Density-matrix conditions for 1,3,5-trimethylenebenzene in the Pariser–Parr–Pople model

The molecule is C₉H₉, with the SMILES [CH2]c1cc([CH2])cc([CH2])c1. Its nine carbons, numbered in that order, have one π orbital each, and the nine bonds are 1–2–3–4–5, 6–7–8, 2–9, 4–6 and 7–9. The Hamiltonian is H = −t Σ hᵢⱼ + U Σ nᵢ↑nᵢ↓ + Σ Vᵢⱼ(nᵢ − 1)(nⱼ − 1), where hᵢⱼ = Σσ (c†ᵢσ cⱼσ + h.c.) hops along a bond. Here t = 2.4 eV and U = 11.26 eV. The geometry is idealized as flat, with bonds of 1.4 Å, regular rings and radial bonds from the rings. The last sum has each pair of atoms once. At r Å apart, Vᵢⱼ is Ohno's form U/√(1 + (Ur/14.4)²) rounded to 0.01 eV, which at the shortest distances gives 7.59 eV at 1.40 Å, 5.25 eV at 2.425 Å and 4.68 eV at 2.80 Å.

We bound E₀, the lowest energy of this finite lattice model with nine π electrons and any spin, by minimizing ⟨H⟩ under conditions that every two-electron density matrix obeys. The dual solutions are verified in interval arithmetic.

Bounds are rounded outwards (lower ones down, upper ones up). Gaps, gains and their percentages come from the printed numbers.

The Hückel levels are ±5.367, ±3.394 (twice) and 0 (three times) eV, so nine free electrons leave an open shell, with three in the three orbitals at 0 eV. The best determinant found, with Sᶻ = 3/2, gives E₀ ≤ −16.972 eV and a Lanczos vector of spin 3/2 over 15,876 determinants gives E₀ ≤ −17.637 eV, a correlation energy of 0.665 eV.

Averaged over spin rotations and the six permutations of the atoms that preserve H, the one- and two-electron density matrices have 336 distinct entries, which fix ⟨H⟩ and are tied by ⟨Σnᵢ⟩ = 9 and ⟨c†c(Σnᵢ − 9)⟩ = 0. Condition D asks for ⟨A†A⟩ ≥ 0 for every combination A of products cc, which gives blocks of 45 singlet and 36 triplet pairs. Alone, it lets all 36 electron pairs take the ground state of two electrons with the one-body terms divided by 8, after the products of charges are expanded. That energy is at least −7.3777 eV for a singlet and −7.2946 eV for a triplet, so E₀ ≥ 185.82 + 36×(−7.3777) = −79.7772 eV. This puts 4.96 electrons in one orbital.

Q does the same for c†c†, and G for c†c less a constant, with 81 charge and 81 spin operators. T1 and T2 ask for ⟨A†A + AA†⟩ ≥ 0 with A made of ccc or of c†cc, in which three-electron terms cancel; T2 has 729 spin-½ and 324 spin-3/2 operators. Symmetry splits the blocks further.

conditions | largest block | seconds | E₀ ≥ | gap/correlation energy
DQ | 27 | 0.3 | −46.261 | 4304%
DG | 45 | 1.1 | −18.216 | 87%
DQG | 45 | 1.4 | −18.140 | 76%
DQG + T1 | 124 | 4.9 | −17.863 | 34%
DQG + T2 terms within a bond | 45 | 1.4 | −18.140 | 76%
DQG + T2 terms on any two atoms | 123 | 2.5 | −18.032 | 59%
DQG + T1 + T2 | 378 | 61 | −17.793 | 23%
DQG at Sᶻ = ½, without the spin average | 89 | 13 | −18.053 | 63%

The optima found violate the missing conditions by these lowest eigenvalues, for A with a unit vector of coefficients over distinct products of spin orbitals.

optimum | Q (singlet, triplet) | G (charge, spin) | T1 (spin ½, 3/2) | T2 (spin ½, 3/2)
D | −2.4, −2.4 | −10, −17 | −3.3, −3.3 | −17, −17
DQ | imposed | −2.9, −0.94 | −0.50, −0.50 | −2.9, −2.1
DG | −0.046, −0.019 | imposed | −0.049, −0.028 | −0.060, −0.033
DQG | imposed | imposed | −0.022, −0.021 | −0.043, −0.027
DQG + T1 | imposed | imposed | imposed | −0.0080, −0.010

A most violated T2 operator at the DQG optimum has 0%, 27% and 73% of its weight on one, two and three atoms. Of the 0.347 eV that T1 and T2 gain together, T1 alone brings 80% and T2 within bonds 0%. Taking one block out of DQG lowers its unrounded bound (in eV) by 23.629 for G's charge block, 0.373 for G's spin block, 0.049 for D's singlets, 0.049 for Q's singlets, 0.015 for D's triplets and 0.015 for Q's triplets. Some of the uncertified optimal moments compare with the symmetry-averaged trial state's as follows.

moment | DQ | DQG | all five | trial state
⟨n₁↑n₁↓⟩ | 0.000 | 0.087 | 0.093 | 0.096
⟨n₂↑n₂↓⟩ | 0.000 | 0.191 | 0.204 | 0.208
⟨n₃↑n₃↓⟩ | 0.000 | 0.143 | 0.154 | 0.160
⟨h₁₂⟩ | 0.000 | 1.135 | 1.120 | 1.123
⟨h₂₃⟩ | 0.000 | 1.027 | 1.041 | 1.044
⟨S₁·S₂⟩ | 0.000 | −0.267 | −0.226 | −0.219
⟨S₂·S₃⟩ | 0.000 | −0.187 | −0.180 | −0.172
natural occupation 4 | 1.000 | 1.000 | 1.000 | 1.000
natural occupation 5 | 1.000 | 1.000 | 1.000 | 1.000
natural occupation 6 | 1.000 | 1.000 | 1.000 | 1.000

As the electron number N varies, the first three rungs give these lower bounds.

N | best determinant | trial spin | E₀ ≤ | DQ | DG | DQG | last gap/correlation energy
7 | −16.199 | 1/2 | −17.065 | −30.448 | −17.775 | −17.699 | 73%
8 | −18.636 | 0 | −19.608 | −40.476 | −20.580 | −20.454 | 87%
9 | −16.972 | 3/2 | −17.637 | −46.261 | −18.216 | −18.140 | 76%
10 | −7.376 | 0 | −8.348 | −29.216 | −9.901 | −9.194 | 87%
11 | 6.321 | 1/2 | 5.455 | −7.928 | 3.901 | 4.821 | 73%